Spectral gap of a quantum graph with eight vertices and 16 wires

The wires are AB of length 1; AC, AE, CD, DG of length 2; BD, BE, BG, DF, EH, FH of length 3; BF, CE, CG, DH, FG of length 4. The Hamiltonian is −d²/dx², with ψ continuous and outgoing slopes that add up to zero at each vertex, so λ₁ = 0. Bound the gap λ₂. Does an extra wire raise it or lower it?

Bounds are rounded outwards (lower ones down, upper ones up). Percentages and ratios come from the printed bounds.

No single cut disconnects the graph, so rearrangement compares it with a ring of the same length 47: λ₂ ≥ 4π²/2209 ≥ 0.0178.

From above, take ψ linear on each wire, with A = −6, B = −3, C = −6, D = 2, E = −7, F = 9, G = 2, H = 5.

wire | ℓ | ∫ψ′² | ∫ψ | ∫ψ²
AB | 1 | 9 | −9/2 | 21
AC | 2 | 0 | −12 | 72
AE | 2 | 1/2 | −13 | 254/3
BD | 3 | 25/3 | −3/2 | 7
BE | 3 | 16/3 | −15 | 79
BF | 4 | 36 | 12 | 84
BG | 3 | 25/3 | −3/2 | 7
CD | 2 | 32 | −4 | 56/3
CE | 4 | 1/4 | −26 | 508/3
CG | 4 | 16 | −8 | 112/3
DF | 3 | 49/3 | 33/2 | 103
DG | 2 | 0 | 4 | 8
DH | 4 | 9/4 | 14 | 52
EH | 3 | 48 | −3 | 39
FG | 4 | 49/4 | 22 | 412/3
FH | 3 | 16/3 | 21 | 151
all | 47 | 2399/12 | 1 | 3211/3

With its mean removed, λ₂ ≤ (2399/12)/(3211/3 − 1²/47) = 112753/603656 ≤ 0.1868.

On all such functions, ∫ψ′² − 0.18∫ψ² has the diagonal (1.7, 1.41, 0.78, 1.077, 0.6967, 0.3267, 0.5533, 0.3167) and the off-diagonals −1.03 for ℓ = 1, −0.56 for ℓ = 2, −0.4233 for ℓ = 3 and −0.37 for ℓ = 4. Of its pivots 1.70, 0.786, 0.449, −0.380, 7.26, 0.283, 0.412, 0.141, one is negative, so these functions' gap exceeds 0.18. The rest of a general ψ vanishes at the vertices, adds its energy without a cross term, and costs at least π²/16. By Cauchy–Schwarz, 1/λ₂ ≤ 1/0.18 + 16/π², so λ₂ ≥ 0.1393. Dividing the wires into equal elements, the same two arguments give:

length | nodes | lower | upper | width/upper | time
1 | 39 | 0.1602 | 0.1629 | 1.7% | 2 ms
1/2 | 86 | 0.16058 | 0.16125 | 0.42% | 5 ms
1/4 | 180 | 0.16067 | 0.16084 | 0.11% | 20 ms
1/8 | 368 | 0.160695 | 0.160737 | 0.026% | 0.1 s

On a wire of length ℓ, a solution of energy k² is fixed by its end values, which allows an exact count. The number of levels below k² is Σ⌊kℓ/π⌋ plus the number of negative Gaussian pivots of the vertex matrix with diagonal Σ cot kℓ and off-diagonals −1/sin kℓ.

Here every kℓ is below π, so only the pivots count.

k | pivots, A to H | count
0.40087 | 4.30, 1.96, 1.07, −1.11, 16.7, 0.562, 0.540, 0.00090 | 1
0.40088 | 4.30, 1.95, 1.07, −1.11, 16.7, 0.562, 0.539, −0.00032 | 2

The count alone gives 0.1606967 ≤ λ₂ ≤ 0.1607048, and its lower bound is 9.0 times the first one.

An extra wire adds both a connection and some length. The same count is repeated for four of the 28 pairs of vertices, starting where the trial ψ differs most.

added | ℓ | trial ψ at its vertices | new λ₂ ≥ | new λ₂ ≤ | change of midpoint
EF | 1 | −7, 9 | 0.18118 | 0.18119 | +13%
EF | 3 | −7, 9 | 0.17647 | 0.17648 | +9.8%
EF | 8 | −7, 9 | 0.12420 | 0.12421 | −23%
EG | 1 | −7, 2 | 0.16587 | 0.16588 | +3.2%
EG | 3 | −7, 2 | 0.16220 | 0.16221 | +0.94%
EG | 8 | −7, 2 | 0.12479 | 0.12480 | −22%
BD | 1 | −3, 2 | 0.16704 | 0.16705 | +3.9%
BD | 3 | −3, 2 | 0.16397 | 0.16398 | +2.0%
BD | 8 | −3, 2 | 0.13648 | 0.13649 | −15%
AE | 1 | −6, −7 | 0.15614 | 0.15615 | −2.8%
AE | 3 | −6, −7 | 0.14413 | 0.14414 | −10%
AE | 8 | −6, −7 | 0.096595 | 0.096596 | −40%

Among these, the largest rise is 13%, for EF of length 1, and the largest fall is 40%, for AE of length 8.